A four-state model of the C5–C6 spin correlation in phosphinine, bounded by hand

Phosphinine, C₅H₅P, is the planar ring P–CH–CH–CH–CH–CH, numbered 1 to 6 in that order. The ring atoms lie on a circle in the yz plane, with z pointing from its centre to P1 and numbers increasing from +z towards +y, and outside bonds are radial. Its bonds, and their symmetric copies, are P1–C2 = 1.74, C2–C3 = 1.40, C3–C4 = 1.40 and C–H = 1.09 Å. Take the Coulomb Hamiltonian Ĥ of 6 π electrons (44 more are frozen) in 6 orbitals: π₁² π₂² π₃² of Hartree–Fock (RHF) in cc-pVDZ, and the 3 virtual π combinations closest to the STO-3G space. A is the C5–C6 spin correlation, the scalar product of the π spins on the two atoms, averaged over its C₂v images. Atomic orbitals are the valence STO-3G functions, projected on the active orbitals and Löwdin-orthogonalized.

Keep only the RHF determinant Φ and the normalized parts π₃² → π₄² of ĤΦ, π₁ → π₄ of AΦ and π₂ π₃ → π₄ π₅ of ĤΦ. In that order, rounding defines a finite model. With rows separated by semicolons, the energy above Φ's, in 0.01 Eh, is
H = [0, 7, 0, 9; 7, 54, −7, −1; 0, −7, 46, 4; 9, −1, 4, 70],
and A = −0.1767 + 0.01B, with
B = [0, 1, 8, 3; 1, −17, 2, −6; 8, 2, 3, 3; 3, −6, 3, 10].
Enclose ⟨B⟩ in the lowest eigenvector ψ of H, whose eigenvalue is E₀. Bounds are rounded outwards.

The bounds on s² and 2sΔ, and the second proof's energy U, are rounded up before they are used. Widths and the percentage come from the printed numbers.

Without its first row and column, H has Gershgorin discs that start at 54 − 7 − 1 = 46, 46 − 7 − 4 = 35 and 70 − 1 − 4 = 65. By interlacing, its second eigenvalue is at least β = 35. The discs of B give −26 ≤ B ≤ 22. A trial vector with mean energy U and variance σ² is within an angle of ψ whose sine s obeys s² ≤ σ²/(σ² + (β − U)²). If B has mean b and variance Δ² in it, splitting ψ along and across it gives b − 2sΔ − s²(b + 26) ≤ ⟨B⟩ ≤ b + 2sΔ + s²(22 − b).

Φ itself has U = b = 0, σ² = 7² + 9² = 130 and Δ² = 1² + 8² + 3² = 74. So s² ≤ 130/(130 + 35²) ≈ 0.0960, 2sΔ ≤ 5.34, and ⟨B⟩ lies in [−8, 8].

First-order perturbation theory gives (1, −7/54, 0/46, −9/70), and 20 times that rounds to v = (20, −3, 0, −3). Then v·v = 418, Hv = (−48, −19, 9, −27) and Bv = (−12, 89, 145, 48), so U = −822/418 ≈ −1.96651, σ² = 3475/418 − U² ≈ 4.4462, b = −651/418 ≈ −1.557 and Δ² = 31394/418 − b² ≈ 72.68. So s² ≤ 4.4462/(4.4462 + 36.967²) ≈ 0.00325, 2sΔ ≤ 0.973, and ⟨B⟩ lies in [−2.7, −0.5].

Correcting each entry but the first by its residual over H_ii − U gives (20, −3 + 24.9/56, −9/48, −3 + 32.9/72), and 5 times that rounds to v = (100, −13, −1, −13). Then v·v = 10339, Hv = (−208, 18, −7, −1) and Bv = (−60, 397, 732, 245), so U = −21014/10339 ≈ −2.0324983, σ² = 43638/10339 − U² ≈ 0.089668, b = −15078/10339 ≈ −1.458 and Δ² = 757058/10339 − b² ≈ 71.10. So s² ≤ 0.089668/(0.089668 + 37.032²) ≈ 6.54×10⁻⁵, 2sΔ ≤ 0.137, and ⟨B⟩ lies in [−1.60, −1.31].

A second proof needs no gap. If H + λB − L is positive, its mean in ψ gives λ⟨B⟩ ≥ L − E₀ ≥ L − U, with U = −2.0324 from the last v. Each L is just under the lowest eigenvalue of H + λB, found numerically, at the best of 12 round λ of each sign. For λ = 0.02 and L = −2.0625 that matrix is [2.0625, 7.02, 0.16, 9.06; 7.02, 55.7225, −6.96, −1.12; 0.16, −6.96, 48.1225, 4.06; 9.06, −1.12, 4.06, 72.2625]. Eliminating from the last row up, exactly but shown rounded, leaves [0.92659, 7.16042, −0.34903; 7.16042, 55.70514, −6.89707; −0.34903, −6.89707, 47.89439], then [0.92405, 7.11016; 7.11016, 54.71192], and finally 0.92405 − 7.11016²/54.71192 ≈ 4×10⁻⁵. All pivots are positive, so ⟨B⟩ ≥ (−2.0625 + 2.0324)/0.02 = −1.505.

For λ = −0.02 and L = −2.0064 that matrix is [2.0064, 6.98, −0.16, 8.94; 6.98, 56.3464, −7.04, −0.88; −0.16, −7.04, 47.9464, 3.94; 8.94, −0.88, 3.94, 71.8064]. Eliminating from the last row up, exactly but shown rounded, leaves [0.89336, 7.08956, −0.65054; 7.08956, 56.33562, −6.99171; −0.65054, −6.99171, 47.73021], then [0.88449, 6.99427; 6.99427, 55.31144], and finally 0.88449 − 6.99427²/55.31144 ≈ 5×10⁻⁵. All pivots are positive, so ⟨B⟩ ≤ (−2.0064 + 2.0324)/(−0.02) = −1.3.

The second proof's interval is 1.4 times narrower than the first proof's best. Together they put ⟨B⟩ in [−1.505, −1.31], and this model's ⟨A⟩ in [−0.19175, −0.1898]. Diagonalization (uncertified) gives E₀ = −2.0338, a second eigenvalue of 41.7 against β = 35, and ⟨B⟩ = −1.403, of whose size the width is 14%. With all ¹A₁ states of these orbitals, ⟨A⟩ would be −0.256; the bounds cover neither the truncation nor the rounding.